The order of the levels of a potential that changes its power

In the continuum in three dimensions, H = −∇² + V(r) (ħ = 1, mass ½), with V(r) = 0.5r√(1 + r). A level's label starts with its number of radial nodes plus one. In what order do the lowest levels come, and how short a proof does each step have?

Bounds are rounded outwards (lower ones down, upper ones up), and each staircase's heights away from the curve that it bounds, sometimes with an extra margin. Gaps between levels come from the printed numbers.

At a fixed energy ε, the reduced radial function obeys w″ = Qw, with Q = ℓ(ℓ + 1)/r² + (V − ε). By Sturm's theorem its zeros count the sector's levels below ε, and raising Q can only remove zeros. So a staircase above Q can prove that one level is below ε, and a staircase below Q that the next is above. The table lists consecutive levels from a validated integration, with the running number of states, not counting spin. It then gives the uncertified kinetic energy, the gap to the next level, between the middles of their intervals and relative to the lower one's kinetic energy, a separating ε, and the fewest steps found for the two staircases, with at most 60 each and round radii.

level | E between | states | ⟨T⟩ | gap | ε | steps
1s | 2.0853 and 2.0854 | 1 | 0.828 | 133% | 2.6 | 5 + 2
1p | 3.183 and 3.184 | 4 | 1.28 | 72% | 3.6 | 9 + 5
2s | 4.104 and 4.105 | 5 | 1.67 | 6.0% | – | none found
1d | 4.205 and 4.206 | 10 | 1.71 | 51% | 4.6 | 9 + 7
2p | 5.070 and 5.071 | 13 | 2.07 | 5.2% | – | none found
1f | 5.178 and 5.179 | 20 | 2.11 | 36% | 5.6 | 8 + 10
3s | 5.9354 and 5.9355 | 21 | 2.44 | 2.9% | – | none found
2d | 6.0060 and 6.0061 | 26 | 2.46 | 4.5% | – | none found
1g | 6.116 and 6.117 | 35 | 2.51 | – | – | –

Three of these pairs of staircases are written out below. On a step of height ±k², let a be k times its length. Then y = w′/w becomes k(y + k tanh a)/(k + y tanh a) for +k², and k(y − k tan a)/(k + y tan a) for −k². w starts at zero, and the last step adds a zero if it's entered with y < −k. A wall is an infinitely high step, which starts w at zero or ends the count. Each row gives the radius where a step ends, its height (proved in interval arithmetic), a, the new y and the zeros so far. The proof itself uses unrounded a and y.

For 1p < 3.6, Q = 2/r² − 3.6 + 0.5r√(1 + r), and a staircase above Q must give at least one zero:
r | height | a | y | zeros
0.45 | wall | – | ∞ | 0
0.83 | 6.55 | 0.9725 | 3.413 | 0
1.2 | −0.13 | 0.1334 | 1.482 | 0
2.05 | −1.32 | 0.9766 | −0.07506 | 0
2.5 | −0.94 | 0.4363 | −0.5468 | 0
2.95 | −0.43 | 0.2951 | −0.9995 | 0
3.6 | 0.42 | 0.4212 | −1.920 | 0
5.2 | 2.95 | 2.748 | 1.990 | 1
∞ | wall | – | – | 1

For 2s > 3.6, Q = 0.5r√(1 + r) − 3.6, and a staircase below Q must give at most one zero:
r | height | a | y | zeros
2 | −3.61 | 3.800 | 2.456 | 1
2.55 | −1.87 | 0.7521 | 0.4391 | 1
3.1 | −1.2 | 0.6025 | −0.2465 | 1
3.8 | −0.47 | 0.4799 | −0.7421 | 1
∞ | 0.56 | – | k ≈ 0.7483 | 1

For 1d < 4.6, Q = 6/r² − 4.6 + 0.5r√(1 + r), and a staircase above Q must give at least one zero:
r | height | a | y | zeros
0.82 | wall | – | ∞ | 0
1.3 | 4.88 | 1.060 | 2.811 | 0
1.75 | −0.06 | 0.1102 | 1.226 | 0
2.7 | −1.17 | 1.028 | −0.1963 | 0
3.1 | −0.83 | 0.3644 | −0.5926 | 0
3.6 | −0.27 | 0.2598 | −1.049 | 0
4.2 | 0.53 | 0.4368 | −1.837 | 0
5.7 | 2.97 | 2.585 | 2.474 | 1
∞ | wall | – | – | 1

For 2p > 4.6, Q = 2/r² − 4.6 + 0.5r√(1 + r), and a staircase below Q must give at most one zero:
r | height | a | y | zeros
0.53 | 2.84 | 0.8932 | 2.364 | 0
0.86 | −1.31 | 0.3777 | 1.050 | 0
2.8 | −2.54 | 3.092 | 1.167 | 1
3.3 | −1.62 | 0.6364 | 0.1351 | 1
3.8 | −1 | 0.5000 | −0.3829 | 1
4.5 | −0.3 | 0.3834 | −0.8410 | 1
∞ | 0.77 | – | k ≈ 0.8775 | 1

For 1f < 5.6, Q = 12/r² − 5.6 + 0.5r√(1 + r), and a staircase above Q must give at least one zero:
r | height | a | y | zeros
1.2 | wall | – | ∞ | 0
1.75 | 3.63 | 1.048 | 2.440 | 0
2.2 | −0.23 | 0.2158 | 1.104 | 0
3.2 | −1.14 | 1.068 | −0.2906 | 0
3.7 | −0.71 | 0.4213 | −0.7904 | 0
4.3 | 0.01 | 0.06000 | −1.490 | 0
5.5 | 1.81 | 1.614 | 10.59 | 1
∞ | wall | – | – | 1

For 3s > 5.6, Q = 0.5r√(1 + r) − 5.6, and a staircase below Q must give at most two zeros:
r | height | a | y | zeros
0.59 | −5.61 | 1.397 | 0.4148 | 0
1.65 | −5.23 | 2.424 | 2.863 | 1
2.1 | −4.26 | 0.9288 | 0.03603 | 1
3.2 | −3.76 | 2.133 | 3.209 | 2
3.6 | −2.33 | 0.6106 | 0.8662 | 2
4 | −1.74 | 0.5276 | 0.07055 | 2
4.3 | −1.13 | 0.3189 | −0.2744 | 2
4.7 | −0.66 | 0.3250 | −0.6185 | 2
5.3 | 0.01 | 0.06000 | −0.9733 | 2
∞ | 1.05 | – | k ≈ 1.025 | 2